Ising model on the square-octagon lattice, with J₁, J₂, J₃, J₄, J₅ and h

The infinite square-octagon lattice consists of the integer points (x, y) with exactly one coordinate divisible by 3, with metric R² = x² + y². Each site has a spin σ = ±1, and H = Σ J σᵢσⱼ − Σ h σᵢ, counting each pair once, with couplings labelled by symmetry class.

class | R² | example | pairs per site
1 | 1 | (1,0) to (2,0) | 1/2
2 | 2 | (1,0) to (0,1) | 1
3 | 4 | (−1,0) to (1,0) | 1/2
4 | 5 | (2,0) to (0,1) | 2
5 | 8 | (2,0) to (0,2) | 1

Bound the ground-state energy per site, E₀, for (J₁, J₂, J₃, J₄, J₅, h) = (3, −2, 3, 2, 1, 11), (12, 5, −2, 2, 1, 16) and (−8, −5, 4, 3, 3, 1).

With spatial averages M = ⟨σ⟩ and C = ⟨σᵢσⱼ⟩, the energy per site is E = (1/2)J₁C₁ + J₂C₂ + (1/2)J₃C₃ + 2J₄C₄ + J₅C₅ − hM. An inequality that holds in every state of a small cluster can be averaged over all the cluster's symmetry images. That makes it a linear constraint on these moments in any configuration, periodic or not. Below, a, b, c, … are the values on a cluster's sites, in order, and brackets give the classes of their pairs. Each step adds a constraint that the last optimum violates, and minimizes E again. The steps were picked from a wider search, with the final certificate known.

For (3, −2, 3, 2, 1, 11), E = −11M + (3/2)C₁ − 2C₂ + (3/2)C₃ + 4C₄ + C₅. Term by term, E ≥ −21 at the moments (M, C₁, C₂, C₃, C₄, C₅) = (1, −1, 1, −1, −1, −1).
On the pair a (2,0), b (0,1) [in class 4], L₁ = ⟨(1−a)(1−b)⟩ = 1 − 2M + C₄ ≥ 0. It was −2 at the last optimum; now linear programming gives E ≥ −13 at (1, −1, 1, −1, 1, −1).
On (−1,0), (1,0) [in class 3], L₂ = ⟨(1−a)(1−b)⟩ = 1 − 2M + C₃ ≥ 0. It was −2; now E ≥ −10 at (1, −1, 1, 1, 1, −1).
On (2,0), (0,2) [in class 5], L₃ = ⟨(1−a)(1−b)⟩ = 1 − 2M + C₅ ≥ 0. It was −2, but (0, −1, 1, −1, −1, −1) still reaches −10.
On the right triangle a (−1,0), b (1,0), c (0,1) [ac, bc in class 2; ab in 3], ⟨(a+b−c)²⟩ = 3 − 4C₂ + 2C₃ ≥ 1, as the sum is odd, so L₄ = 1 − 2C₂ + C₃ ≥ 0. It was −2; now E ≥ −8 at (1, −1, 1, 1, 1, 1).
On (1,0), (2,0) [in class 1], L₅ = ⟨(1−a)(1−b)⟩ = 1 − 2M + C₁ ≥ 0. It was −2, but (0, −1, 0, −1, −1, −1) still reaches −8.
On (−1,0), (1,0), (0,2) [ab in 3; ac, bc in 4], (a+b+c)² ≥ 1 gives L₆ = 1 + C₃ + 2C₄ ≥ 0. It was −2; now E ≥ −7 at (1/3, −1/3, 1/3, −1/3, −1/3, −1/3).
On a (1,0), b (2,0), c (0,1), d (0,2) [ab, cd in 1; ac in 2; ad, bc in 4; bd in 5], ⟨(a+b+c+d−1)²⟩ = 5 − 8M + 4C₁ + 2C₂ + 4C₄ + 2C₅ ≥ 1, so L₇ = 2 − 4M + 2C₁ + C₂ + 2C₄ + C₅ ≥ 0. It was −2/3; now E ≥ −47/7 at (3/7, −1/7, 3/7, −1/7, −1/7, −1/7).
On a (0,−2), b (−1,0), c (1,0), d (2,0), e (0,1) [cd in 1; be, ce in 2; bc in 3; ab, ac, de in 4; ad in 5; ae, bd in a further class 6, with R² = 9], ⟨(2a+2b+2c+d−e−3)²⟩ = 23 − 36M + 4C₁ − 8C₂ + 8C₃ + 14C₄ + 4C₅ ≥ 1, so L₈ = 11 − 18M + 2C₁ − 4C₂ + 4C₃ + 7C₄ + 2C₅ ≥ 0. It was −4/7; now E ≥ −33/5 at (2/5, −1/5, 3/5, 1/5, −1/5, −1/5).
On a (0,−2), b (−1,0), c (1,0), d (2,0), e (0,1), add these lines, whose means follow the arrows:
  e − d − 2(a + b + c) → −6M
  cd → C₁
  −(be + ce) → −2C₂
  2bc → 2C₃
  2(ab + ac) → 4C₄
  ad → C₅
  bd − ae → 0, in class 6
Over 2⁵ states the least sum is −4, so L₉ = 4 − 6M + C₁ − 2C₂ + 2C₃ + 4C₄ + C₅ ≥ 0. It was −2/5; now E ≥ −13/2 at (1/2, 0, 1/2, 0, 0, 0).
The certificate is E + 13/2 = (5/2)L₁ + (1/8)L₂ + (5/8)L₃ + (5/8)L₄ + (9/8)L₅ + (3/8)L₉, in which no term is negative. From above, a search of periodic cells suggests σ = −1 only where 3x + y ≡ 0, 2, 10 mod 12 (16-site cell). Per cell 4 of 8, 4 of 16, 4 of 8, 16 of 32 and 8 of 16 pairs are antiparallel, which matches the optimum, so E₀ = −13/2.
Relative to the ordering energy (a uniformly random configuration’s energy minus this one’s), 13/2, the gap went 223%, 100%, 54%, 54%, 23%, 23%, 7.7%, 3.3%, 1.5%, 0, and dropping one constraint reopens it to 18% (L₁), 7.7% (L₃), 3.8% (L₄), 23% (L₅) or 1.5% (L₉). Dropping just L₂ costs nothing. For general couplings the multipliers are (h − J₁ − J₂ − J₃ − 2J₅)/2 on L₁, (3J₂ + 3J₃ + h − J₁ − 4J₄ − 2J₅)/8 on L₂, (6J₅ + h − J₁ − J₂ − J₃ − 4J₄)/8 on L₃, (h − J₁ − 5J₂ − J₃ − 4J₄ − 2J₅)/8 on L₄, (3J₁ − J₂ − J₃ − 4J₄ − 2J₅ + h)/8 on L₅ and (J₁ + J₂ + J₃ + 4J₄ + 2J₅ − h)/8 on L₉. Varying h alone, the proof holds for 10 ≤ h ≤ 14. Above 14 the structure is beaten by σ = +1 everywhere, with moments (1, 1, 1, 1, 1, 1).

For (12, 5, −2, 2, 1, 16), E = −16M + 6C₁ + 5C₂ − C₃ + 4C₄ + C₅. With L₁ to L₉, E ≥ −13 at (2/3, 1/3, −1, 1, 1/3, 1/3).
On (1,0), (0,1) [in class 2], L₁₀ = ⟨(1−a)(1−b)⟩ = 1 − 2M + C₂ ≥ 0. It was −4/3; now E ≥ −11 at (0, −1, −1, 1, 0, 1).
On (1,0), (2,0), (0,1) [ab in 1; ac in 2; bc in 4], (a+b+c)² ≥ 1 gives L₁₁ = 1 + C₁ + C₂ + C₄ ≥ 0. It was −1; now E ≥ −31/3 at (1/3, −1/3, −1/3, 1, −1/3, 1).
On a (1,0), b (0,1), c (3,1), d (0,2), e (3,2) [bd, ce in 1; ab in 2; ac, ad in 4; ae in 5; bc, de in a further class 6′, with R² = 9; be, cd in a further class 7, with R² = 10], ⟨(2a+b+c+d−e−1)²⟩ = 9 − 8M + 4C₂ + 8C₄ − 4C₅ ≥ 1, so L₁₂ = 2 − 2M + C₂ + 2C₄ − C₅ ≥ 0. It was −2/3; now E ≥ −71/7 at (2/7, −3/7, −3/7, 1, −1/7, 5/7).
On a (1,0), b (2,0), c (0,1), d (3,1), e (0,2), f (3,2) [ab, ce, df in 1; ac, bd in 2; ad, ae, bc, bf in 4; af, be in 5; cd, ef in 6′; cf, de in 7], ⟨(a+2b+c+d−e+f−2)²⟩ = 13 − 20M + 4C₁ + 6C₂ + 8C₄ − 2C₅ ≥ 1, so L₁₃ = 6 − 10M + 2C₁ + 3C₂ + 4C₄ − C₅ ≥ 0. It was −2/7; now E ≥ −111/11 at (3/11, −5/11, −5/11, 1, −1/11, 7/11).
On (2,0), (0,1), (2,3) [ab in 4; bc in 5; ac in 6′], (a+b−c)² ≥ 1 gives 1 + C₄ − C₅ − C₆′ ≥ 0. On a (1,0), b (2,0), c (0,1), d (3,1) [ab in 1; ac, bd in 2; ad, bc in 4; cd in 6′], ⟨(a+b+c+d−1)²⟩ = 5 − 8M + 2C₁ + 4C₂ + 4C₄ + 2C₆′ ≥ 1, so 2 − 4M + C₁ + 2C₂ + 2C₄ + C₆′ ≥ 0. Adding these two cancels C₆′ and leaves L₁₄ = 3 − 4M + C₁ + 2C₂ + 3C₄ − C₅ ≥ 0. It was −4/11; now E ≥ −10 at (1/4, −1/2, −1/2, 1, 0, 1/2).
The certificate is E + 10 = (5/2)L₅ + (5/4)L₇ + (5/2)L₁₀ + (3/4)L₁₁ + (1/4)L₁₄ + (1 − C₃). Take σ = −1 only at (0,−1), (2,0), (4,0), (0,1), (2,3), (4,3), with periods (6,0), (0,6) (16-site cell). Per cell 6 of 8, 12 of 16, 0 of 8, 16 of 32 and 4 of 16 pairs are antiparallel, which matches the optimum, so E₀ = −10.
Relative to the ordering energy, 10, the gap went 30%, 10%, 3.3%, 1.4%, 0.91%, 0, and dropping one constraint reopens it to 30% (L₅), 17% (L₇), 20% (L₁₀), 6.0% (L₁₁) or 0.91% (L₁₄). For general couplings the multipliers are (3J₁ − 2J₂ − 8J₄ − 6J₅ + h)/8 on L₅, (8J₄ + 10J₅ + h − J₁ − 2J₂)/16 on L₇, (6J₂ + 2J₅ + h − J₁ − 8J₄)/8 on L₁₀, (5J₁ + 10J₂ − 8J₄ − 2J₅ − 5h)/16 on L₁₁, (8J₄ + h − J₁ − 2J₂ − 6J₅)/16 on L₁₄ and −J₃/2 on (1 − C₃). Varying J₄ alone, the proof holds for 3/2 ≤ J₄ ≤ 7/2. Below 3/2 the structure is beaten by σ = −1 only where 3x + y ≡ 0, 1, 5 mod 6 (8-site cell), with moments (0, −1, −1, 1, 1, −1).

For (−8, −5, 4, 3, 3, 1), E = −M − 4C₁ − 5C₂ + 2C₃ + 6C₄ + 3C₅. With L₁ to L₁₄, E ≥ −16 at (0, 1, 1, 1, −1, −1).
On the sites of L₁₁, (b+c−a)² ≥ 1 gives L₁₅ = 1 − C₁ − C₂ + C₄ ≥ 0. It was −2; now E ≥ −9 at (0, 1, 0, −1, 0, −1).
On (1,0), (2,0), (0,2) [ab in 1; ac in 4; bc in 5], (b+c−a)² ≥ 1 gives L₁₆ = 1 − C₁ − C₄ + C₅ ≥ 0. It was −1; now E ≥ −26/3 at (0, 1/3, 1/3, −1/3, −1/3, −1).
On a (0,−1), b (−1,0), c (1,0), d (2,0), e (0,1), f (0,2) [cd, ef in 1; ab, ac, be, ce in 2; ae, bc in 3; ad, bf, cf, de in 4; df in 5; af, bd in 6], ⟨(2b+c+d+2f−a−e−1)²⟩ = 13 − 8M − 2C₁ − 12C₂ + 6C₃ + 8C₄ + 4C₅ ≥ 1, so L₁₇ = 6 − 4M − C₁ − 6C₂ + 3C₃ + 4C₄ + 2C₅ ≥ 0. It was −2/3; now E ≥ −17/2 at (−1/6, 1/3, 1/3, −1/3, −1/3, −1).
On the sites of L₃, L₁₈ = ⟨(1+a)(1+b)⟩ = 1 + 2M + C₅ ≥ 0. It was −1/3; now E ≥ −110/13 at (0, 5/13, 3/13, −3/13, −5/13, −1).
On (−2,0), (1,0), (0,2) [bc in 4; ac in 5; ab in 6], (a+b+c)² ≥ 1 gives 1 + C₄ + C₅ + C₆ ≥ 0. On a (0,−1), b (−1,0), c (1,0), d (2,0), e (0,1) [cd in 1; ab, ac, be, ce in 2; ae, bc in 3; ad, de in 4; bd in 6], ⟨(a−b−c+d+e)²⟩ = 5 − 2C₁ − 8C₂ + 4C₃ + 4C₄ − 2C₆ ≥ 1, so 2 − C₁ − 4C₂ + 2C₃ + 2C₄ − C₆ ≥ 0. Adding these two cancels C₆ and leaves L₁₉ = 3 − C₁ − 4C₂ + 2C₃ + 3C₄ + C₅ ≥ 0. It was −12/13; now E ≥ −8 at (0, 1/2, 0, 0, −1/2, −1).
The certificate is E + 8 = (1/2)L₃ + L₆ + 3L₁₅ + (1/2)L₁₆ + (1/2)L₁₉ + (3/2)(1 + C₅). Take σ = −1 only where y ≡ 0, 1 mod 4 (16-site cell). Per cell 2 of 8, 8 of 16, 4 of 8, 24 of 32 and 16 of 16 pairs are antiparallel, which matches the optimum, so E₀ = −8.
Relative to the ordering energy, 8, the gap went 100%, 13%, 8.3%, 6.3%, 5.8%, 0, and dropping one constraint reopens it to 3.1% (L₃), 25% (L₆), 38% (L₁₅), 5.0% (L₁₆) or 5.8% (L₁₉). As C₃ = (1/2)L₆ − L₁₅ + (3/4)L₁₆ + (1/4)L₁₉ − (1 + C₅), any configuration within ε of E₀ has −(2/3)ε ≤ C₃ ≤ (3/2)ε.

The searches whose results were kept took 0.9 s.